Moment hierarchy for the spin-1 Heisenberg model on a partly triangle-decorated star lattice, J = (1, 0.4, 0.8)

Spins 1 sit on the infinite star lattice with an extra site joined to both ends of each bond of one kind. Its 2D cell has nine sites (A1 to A6, B1 to B3), and A6(0,−1) is A6 shifted by (0,−1) cells. Each cell's 15 bonds form three symmetry classes:
class 1, J₁ = 1: A1–A2, A1–A3, A2–A3, A4–A5, A4–A6, A5–A6 (original bonds, making triangles)
class 2, J₂ = 0.4: A1–A6(0,−1), A2–A5(−1,0), A3–A4 (original bonds, making dimers)
class 3, J₃ = 0.8: A1–B2, A2–B3(−1,0), A3–B1, A4–B1, A5–B3, A6–B2(0,1) (making three-site paths)
H = Σ J Sᵢ·Sⱼ counts each bond once, with ħ = 1. Bound the ground-state energy per site, e.

Bounds and proved ranges are rounded outwards (lower ends down, upper ends up). Gaps and percentages come from the printed numbers.

Let c₁, c₂, c₃ be the means of ⟨S·S⟩ over each class. Then e = (2/3)c₁ + (2/15)c₂ + (8/15)c₃. Adding angular momenta shows 2c₃ ≥ −3 on a two-arm star (B1, A3, A4), c₂ + 2c₃ ≥ −3 on a triangle (A1, B2, A6(0,−1)) and 3c₁ ≥ −3 on a triangle (A1, A2, A3). Multiplying by 2/15, 2/15 and 2/9 and summing gives e ≥ −1.4667.

Any state bounds e from above. These repeat a unit along the given cell vectors, perhaps with commuting or disjoint gates on top, so that interval arithmetic can evaluate them on the infinite lattice.
optimized unit | repeated by | e ≤
nine unentangled spins | (1,0) (0,1) | −0.7333
nine spins with 15 commuting gates exp(−iθSᶻSᶻ), one a bond, in local axes | (1,0) (0,1) | −0.9888
one 9-site cluster | (1,0) (0,1) | −1.0413
two 9-site clusters joined by four 3-site gates | (1,0) (1,−2) | −1.0898

The matrix ⟨P†Q⟩ over any list of operators is positive semidefinite in every state. A ground state averaged over symmetries keeps its energy, so entries can be equated under translations and 12 point operations, and many vanish or coincide by spin symmetries and time reversal. Optimizing over the remaining entries, or moments, is a semidefinite program, whose dual certificate is verified in interval arithmetic. Lists are centred on A1 and B1, with 1 included, and reach is the sum of an operator's sites' distances from the centre, in bonds. For example, with A1, A2, A6(0,−1) as sites 0 to 2, the matrix's real part, summed over components, includes
P \ Q | S₀ | S₁ | S₂ | iS₀×S₁ | iS₀×S₂
S₀ | 2 | c₁ | c₂ | −c₁ | −c₂
S₁ | c₁ | 2 | ⟨S₁·S₂⟩ | c₁ | 0
S₂ | c₂ | ⟨S₁·S₂⟩ | 2 | 0 | c₂
iS₀×S₁ | −c₁ | c₁ | 0 | 4 − c₁ − ⟨(S₀·S₁)²⟩ | 2⟨S₁·S₂⟩ − Re⟨(S₀·S₁)(S₀·S₂)⟩
iS₀×S₂ | −c₂ | 0 | c₂ | 2⟨S₁·S₂⟩ − Re⟨(S₀·S₁)(S₀·S₂)⟩ | 4 − c₂ − ⟨(S₀·S₂)²⟩

rung | operators added (how many at each centre) | moments | e ≥ | relative gap to −1.0898 | uncertified c₁, c₂, c₃ | seconds
1 | Sᵢ to reach 1 (5+3) | 5 | −1.4667 | 35% | −1.00, 1.99, −2.00 | <0.1
2 | Sᵢ to reach 6 (69+55) | 114 | −1.4667 | 35% | −1.00, 1.99, −2.00 | <0.1
3 | Sᵢ·Sⱼ on bonds to reach 6 (27+21) | 181 | −1.4667 | 35% | −1.00, 1.99, −2.00 | 0.1
4 | Sᵢ×Sⱼ on bonds to reach 8 (45+33) | 399 | −1.2111 | 11% | −0.83, 0.44, −1.34 | 0.4
5 | rank-2 SᵢSⱼ on bonds to reach 6 (27+21) | 399 | −1.2111 | 11% | −0.83, 0.44, −1.34 | 0.4
6 | products of spins two steps apart to reach 3 (48+24) | 775 | −1.1940 | 9.6% | −0.82, 0.48, −1.33 | 0.8
7 | three-spin products to reach 3 (48+20) | 1389 | −1.1604 | 6.5% | −0.79, 0.52, −1.32 | 2
8 | Sᵢ·Sⱼ on bonds to reach 8 (45+33); Sᵢ×Sⱼ on bonds to reach 10 (69+57); rank-2 SᵢSⱼ on bonds to reach 8 (45+33); products of spins two steps apart to reach 7 (168+120); three-spin products to reach 7 (148+108) | 4433 | −1.1586 | 6.3% | −0.79, 0.52, −1.32 | 36
Rank 2 is the symmetric traceless part of the tensor product, and pairs two steps apart get all three products. Three-spin products live on connected triples, as Sᵢ(Sⱼ·Sₖ) and Sᵢ·(Sⱼ×Sₖ). The levels of a bond require −c₂ ≥ −1, but rungs 1, 2 and 3 have −1.99, −1.99 and −1.99. Rung 4 has −0.44.

Starting from rung 7's −1.1604, each group of operators is either dropped or extended by one shell, and the extensions' gains were used to choose rung 8:
operators | e ≥ if dropped | next reach (how many) | moments | e ≥ if extended
Sᵢ | −1.1771 | 7 (90+81) | 1607 | −1.1604
Sᵢ·Sⱼ on bonds | −1.1648 | 7 (39+29) | 1459 | −1.1604
Sᵢ×Sⱼ on bonds | −1.1827 | 9 (61+49) | 1583 | −1.1603
rank-2 SᵢSⱼ on bonds | −1.1612 | 7 (39+29) | 1459 | −1.1604
products of spins two steps apart | −1.1644 | 4 (72+48) | 1572 | −1.1601
three-spin products | −1.1940 | 4 (72+36) | 1674 | −1.1600
Dropping three-spin products costs most, 0.0336 or 48% of that rung's gap.

Rung 8 raises the −1.4667 worked out above to −1.1586, with a separate certificate that isn't printed. So −1.1586 ≤ e ≤ −1.0898, which is 0.3565 to 0.4253 below the unentangled state's −0.7333. Diagonalizing 9 sites with periods (1,0) (0,1) gives an uncertified −1.1327. Minimizing and maximizing a mean under rung 7 and e ≤ −1.0898 bounds it too.
symmetry-averaged mean | rung 8, uncertified | best trial state | proved range
c₁ | −0.789 | −0.746 | −0.898 to −0.621
c₂ | 0.516 | 0.539 | −0.397 to 0.959
c₃ | −1.315 | −1.246 | −1.479 to −0.923
S·S on A1–A4 (2 steps) | −0.193 | not run | −0.542 to 0.265
S·S on A1–B1 (2 steps) | 0.397 | not run | 0.113 to 0.521
S·S on A1–A5 (3 steps) | 0.089 | not run | ≥ −0.968
S·S on A1–A3(0,−1) (3 steps) | −0.180 | not run | not run
S·S on A1–A2(1,0) (4 steps) | 0.072 | not run | not run

At other values of J₂, rung 7 and a state with commuting gates, its repeating unit and angles chosen afresh for each row, give these bounds, beside the rung's uncertified means:
J₂ | e ≥ | e ≤ | relative gap | c₁ | c₂ | c₃ | S·S on A1–A4
−0.2 | −1.3020 | −1.1590 | 12% | −0.74 | 0.82 | −1.41 | −0.39
0 | −1.2490 | −1.1005 | 13% | −0.76 | 0.76 | −1.39 | −0.34
0.2 | −1.2010 | −1.0436 | 15% | −0.78 | 0.67 | −1.37 | −0.29
0.6 | −1.1361 | −0.9350 | 22% | −0.79 | 0.16 | −1.20 | −0.04
0.8 | −1.1427 | −0.9376 | 22% | −0.75 | −0.38 | −1.01 | 0.14
1.2 | −1.2450 | −1.0466 | 19% | −0.67 | −1.06 | −0.70 | 0.31